Bounds on an excitation energy: 6 electrons in 5 orbitals of hydrazoic acid with its N1–H bond stretched to 1.15 Å

Hydrazoic acid (HN₃, SMILES N=[N+]=[N-], with its heavy atoms numbered from the left), with its N1–H bond stretched from 1.00 to 1.15 Å. Bond lengths in Å: N1–N2 1.19; N2–N3 1.12. We keep 6 electrons in 5 localized RHF/cc-pVDZ orbitals, and freeze the other 16. Filled in the mean field: 1 = σ(N1–N2), 2 = π(N2–N3), 3 = π(N1–N2). Empty: 4 = π*(N1–N2–N3), 5 = σ*(N1–N2).
H = Σ h_pq E_pq + ½ Σ (pq|rs) (E_pq E_rs − δ_qr E_ps), where E_pq = a†_p↑ a_q↑ + a†_p↓ a_q↓. It is defined by these rounded integrals, in millihartree, with h_pq = h_qp and (pq|rs) = (qp|rs) = (rs|pq). Any others are small, and are set to zero.
h11 = −4118, h22 = −2654, h33 = −2798, h44 = −2431, h55 = −2477, h15 = 79, h23 = −307, h24 = 382, h34 = 40
(11|11) = 890, (11|22) = 422, (11|33) = 585, (11|44) = 532, (11|55) = 802, (22|22) = 582, (22|33) = 332, (22|44) = 514, (22|55) = 398, (33|33) = 565, (33|44) = 441, (33|55) = 599, (44|44) = 535, (44|55) = 524, (55|55) = 808
(12|12) = 17, (13|13) = 64, (14|14) = 29, (15|15) = 178, (23|23) = 30, (24|24) = 138, (25|25) = 11, (34|34) = 113, (35|35) = 35, (45|45) = 35
(11|15) = −33, (11|23) = 76, (11|24) = −141, (11|34) = 7, (22|15) = −84, (22|23) = 3, (22|24) = 28, (22|34) = −111, (33|15) = 64, (33|23) = 29, (33|24) = −79, (33|34) = 92, (44|15) = −56, (44|23) = 25, (44|24) = −36, (44|34) = −50, (55|15) = 24, (55|23) = 59, (55|24) = −132, (55|34) = 51
(12|13) = 24, (12|14) = −19, (12|25) = −13, (12|35) = −7, (12|45) = 20, (13|14) = −16, (13|25) = −17, (13|35) = 19, (13|45) = 41, (14|25) = 15, (14|35) = 21, (14|45) = −18, (15|23) = −29, (15|24) = 37, (15|34) = 102, (23|24) = −60, (23|34) = −12, (24|34) = −9, (25|35) = 6, (25|45) = −17, (35|45) = 6

How far is the second singlet level of one symmetry above the first, and what is that state made of? Answer with proved bounds. The answer is for this Hamiltonian, not the real molecule. The exact low levels and their states were computed first, by diagonalization. No proof relies on them, but they were used to pose the problem, and help to choose the symmetry, where to start, which bounds to try or keep and when to stop. A ket such as |22ud0⟩ is the normalized, spin-adapted configuration with those occupations n1, n2, …, where u and d are single electrons that raise and lower the running spin by ½ (Condon–Shortley phases, creators in orbital order). Numbers are shown rounded, so 0.00 need not be exactly zero, and bounds are rounded outwards. Any number whose inputs aren't all shown comes from unrounded values, and a list of the lowest or largest may stop within a tie.

Setting up
Every term of H conserves the parity of n1 + n5. E₁ ≤ E₂ ≤ … are the levels of H on the 28 singlet configurations of 6 electrons with n1 + n5 even.
Measure energies from ⟨22200|H|22200⟩ = 2h11 + 2h22 + 2h33 + (11|11) + (22|22) + (33|33) + 4(11|22) + 4(11|33) + 4(22|33) − 2(12|12) − 2(13|13) − 2(23|23) = −2·4118 − 2·2654 − 2·2798 + 890 + 582 + 565 + 4·422 + 4·585 + 4·332 − 2·17 − 2·64 − 2·30 = −11969. The mean field of |22200⟩, F_pq = h_pq + Σ_r n_r [(pq|rr) − ½(pr|rq)], has F11 = −1295, F22 = −611, F33 = −493, F44 = 263, F55 = 897 and F23 = −147, with the rest at most 1 in size.
The lowest diagonal energies:
  |22200⟩ at 0
  ⟨22ud0|H|22ud0⟩ = F44 − F33 − (33|44) + 2(34|34) = 263 + 493 − 441 + 2·113 = 541 (π(N1–N2) → π*)
  ⟨2u2d0|H|2u2d0⟩ = F44 − F22 − (22|44) + 2(24|24) = 263 + 611 − 514 + 2·138 = 636 (π(N2–N3) → π*)
  |2ud20⟩ at 868, |22020⟩ at 1074

A lower bound on E₃
A short sum of squares and the bootstrap with a penalty were tried first, without success. Bounds on E₃, E₄, E₅ and E₆ were sought with four model spaces from a greedy search, and the one below was picked for a wide gap, favouring fewer states to follow. Another on E₃ reached β = 467 (computed), but the simpler proof is kept. Gershgorin's theorem, with positive weights w, comes from a square (w_g c_f ± w_f c_g)² in the amplitudes of each two coupled configurations. Outside a chosen model space, it puts H above the diagonal matrix G_f = H_ff − R_f/w_f, with R_f = Σ |H_fg| w_g over the others outside. If the model space has m configurations, then by min-max level m + 1 is at least the lowest row G_f.
Take |22200⟩ and |22ud0⟩ as the model space. Equal weights give:
  |2u2d0⟩: 636 − (178 to |0u2d2⟩ + 124.9 to |uud2d⟩ + 121 to |2ud20⟩ + 468.5 to 14 others) = −256.4
  |2ud20⟩: 868 − (178 to |0ud22⟩ + 165 to |22020⟩ + 129 to |20220⟩ + 623 to 14 others) = −227
The other 24 rows are at least −2. So E₃ ≥ −257. No weights can lift every row above a configuration's second-order energy, the lowest root of t = H_ff − Σ H_fg²/(H_gg − t), since each neighbour g needs w_g ≥ |H_fg| w_f/(H_gg − t). The lowest root, for |2u2d0⟩, is t = 636 − 121²/(868 − t) − 89²/(1085 − t) − 178²/(3886 − t) − … = 549. The true limit for weights is 458 (computed), the lowest level outside the model space if every coupling is made negative. To reach a target t, start at w = 1 and keep raising each weight to the first whole number above R_f/(H_ff − t).
Take the target t = 420, which bisection finds to be the highest multiple of 10 that weights of up to 20 reach. Four rows fall short, the worst needing 892/216 = 4.1 for |2u2d0⟩, 1095/448 = 2.4 for |2ud20⟩ and 1075/654 = 1.6 for |22020⟩. The weights settle at 19 for |2u2d0⟩; 14 for |2ud20⟩; 8 for |22020⟩; 7 for |20220⟩; 4 for |uud2d⟩; 2 to 3 for 12 more; 1 elsewhere. For example:
  |2u2d0⟩: 636 − (121·14 to |2ud20⟩ + 89·7 to |20220⟩ + 1713 to 15 others)/19 = 424
  |2ud20⟩: 868 − (121·19 to |2u2d0⟩ + 165·8 to |22020⟩ + 2628 to 15 others)/14 = 422
So E₃ ≥ 420.

Trial states for E₁ and E₂
The eigenvalues θ₁ ≤ θ₂ ≤ … of H in a trial space of selected configurations (Ritz values) bound the levels from above. Their unit vectors φ_k, with the largest coefficient positive, have residuals r_k = (H − θ_k)φ_k outside that space. Select |22200⟩ and |22ud0⟩, and follow two states. Their matrix's lower triangle:
  |22200⟩: 0
  |22ud0⟩: 0, 541
Then θ = (0.0, 541.0) and |r|² = (105000, 180000). Here φ₁ = 1.00|22200⟩; φ₂ = 1.00|22ud0⟩. Lehmann's bound is Temple's for m states at once. If level m + 1 is at least β > θ_m, then levels 1 to m are at least the eigenvalues, in order, of the matrix L_kl = θ_k δ_kl − r_k·r_l/√((β − θ_k)(β − θ_l)). With β = 420, which isn't above θ₂, there's no bound yet.
Large residuals:
  |22020⟩: H_ff = 1074, r₁ = 113, r₂ = −201
  |2u2d0⟩: H_ff = 636, r₁ = 1.4, r₂ = 104
  |u220d⟩: H_ff = 1746, r₁ = 0, r₂ = 163
  |u2udd⟩: H_ff = 2116.5, r₁ = 140, r₂ = −102
  |u2dud⟩: H_ff = 1959.5, r₁ = −123, r₂ = 111
  |u202d⟩: H_ff = 2741, r₁ = 0, r₂ = 183
  |02202⟩: H_ff = 3230, r₁ = 178, r₂ = 0
  |02ud2⟩: H_ff = 3692, r₁ = 0, r₂ = 178
Add all but |u2udd⟩ and |02202⟩, the best six of these for the windows on E₁ and E₂. Then θ = (−21.0, 400.9) and |r|² = (66800, 34000). With β = 420, L11 = −20.997 − 66800/441 = −172.5, L22 = 400.95 − 33980/19.05 = −1383 and L12 = −13400/√(441·19.05) = −146. Its eigenvalues give E₁ ≥ −1410 and E₂ ≥ −156. From here, aim for a window of at most 10 on E₂ − E₁.
Large residuals:
  |2ud20⟩: H_ff = 868, r₁ = 34, r₂ = −39
  |20220⟩: H_ff = 1085, r₁ = 127, r₂ = 128
  |u2udd⟩: H_ff = 2116.5, r₁ = 113, r₂ = −29
  |ud2ud⟩: H_ff = 1996, r₁ = −39, r₂ = −35
  |u022d⟩: H_ff = 2851, r₁ = −1.4, r₂ = −33
  |02202⟩: H_ff = 3230, r₁ = 176, r₂ = 5.7
  |02022⟩: H_ff = 4146, r₁ = −26, r₂ = 61
  |0u2d2⟩: H_ff = 3886, r₁ = 3.0, r₂ = −80
This step's goal is to bring the window on E₁ below 4.6. Steps of up to six configurations were tried, but the best of each size falls short of that. Add all but |2ud20⟩ and |ud2ud⟩, the best six of these for the windows on E₁ and E₂. Then θ = (−50.7, 374.1) and |r|² = (7260, 5290). With β = 420, L11 = −50.75 − 7260/471 = −66.2, L22 = 374.11 − 5290/45.9 = 259 and L12 = −2250/√(471·45.9) = −15. Its eigenvalues give E₁ ≥ −66.9 and E₂ ≥ 259. Choosing by |r₂| gives θ = (−39.8, 373.6), |r|² = (47700, 5300), E₁ ≥ −144.8, E₂ ≥ 260.7.
The largest |r| are 49 on |2ud20⟩, 42 on |ud2ud⟩ and 33 on |00222⟩. Totals above each cut:
  above 30: five configurations, gain 4.2, 1.9, share 84%, 66%
  above 20: eight configurations, gain 4.6, 2.4, share 98%, 85%
  above 10: 11 configurations, gain 4.7, 2.8, share 99%, 99.4%
  above 1: 14 configurations, gain 4.7, 2.8, share 100%, 100%
Here the gains are second-order estimates, and the shares are parts of |r|², for each state in turn. This step's goal is to bring the window on E₂ below 4.6. Of the cuts on |r| that were tried (30, 20 and 10), take the highest that meets the goal. Add all above 10, which takes the trial space from 14 to 25 configurations. Then θ = (−55.936, 371.100) and |r|² = (166, 80.0). With β = 420, L11 = −55.9357 − 166.2/476 = −56.285, L22 = 371.1001 − 80.0/48.9 = 369.46 and L12 = −34.2/√(476·48.9) = −0.22. Its eigenvalues give E₁ ≥ −56.286 and E₂ ≥ 369.46.

Result
E₂ lies in [369.46, 371.101] and E₁ lies in [−56.286, −55.935]. So the excitation energy, E₂ − E₁, is between 369.46 + 55.935 = 425.395 and 371.101 + 56.286 = 427.387, or in [11.575, 11.630] eV. Diagonalization gives E₂ − E₁ = 427.06 (computed).

The state of E₂
Here φ₁ = 0.98|22200⟩ − 0.12|20220⟩ − 0.11|22020⟩ − 0.06|2ud20⟩ + …; φ₂ = 0.85|22ud0⟩ − 0.40|2u2d0⟩ + 0.25|22020⟩ − 0.17|20220⟩ + …. As E₁ ≤ −55.935 and E₃ ≥ 420, every other level is at least 48.8 from θ₂. The part of φ₂ on those levels is then at most |r| over that distance, so φ₂ is within arcsin(8.94/48.8999) = 0.19 radians of the true state. Angles obey the triangle inequality, so in the true state these configurations have the weights:
  |22ud0⟩: cos²(arccos 0.852 ± 0.19), in [0.54, 0.88]
  |2u2d0⟩: cos²(arccos 0.404 ± 0.19), in [0.05, 0.33]
  |22020⟩: cos²(arccos 0.252 ± 0.19), in [0.00, 0.19]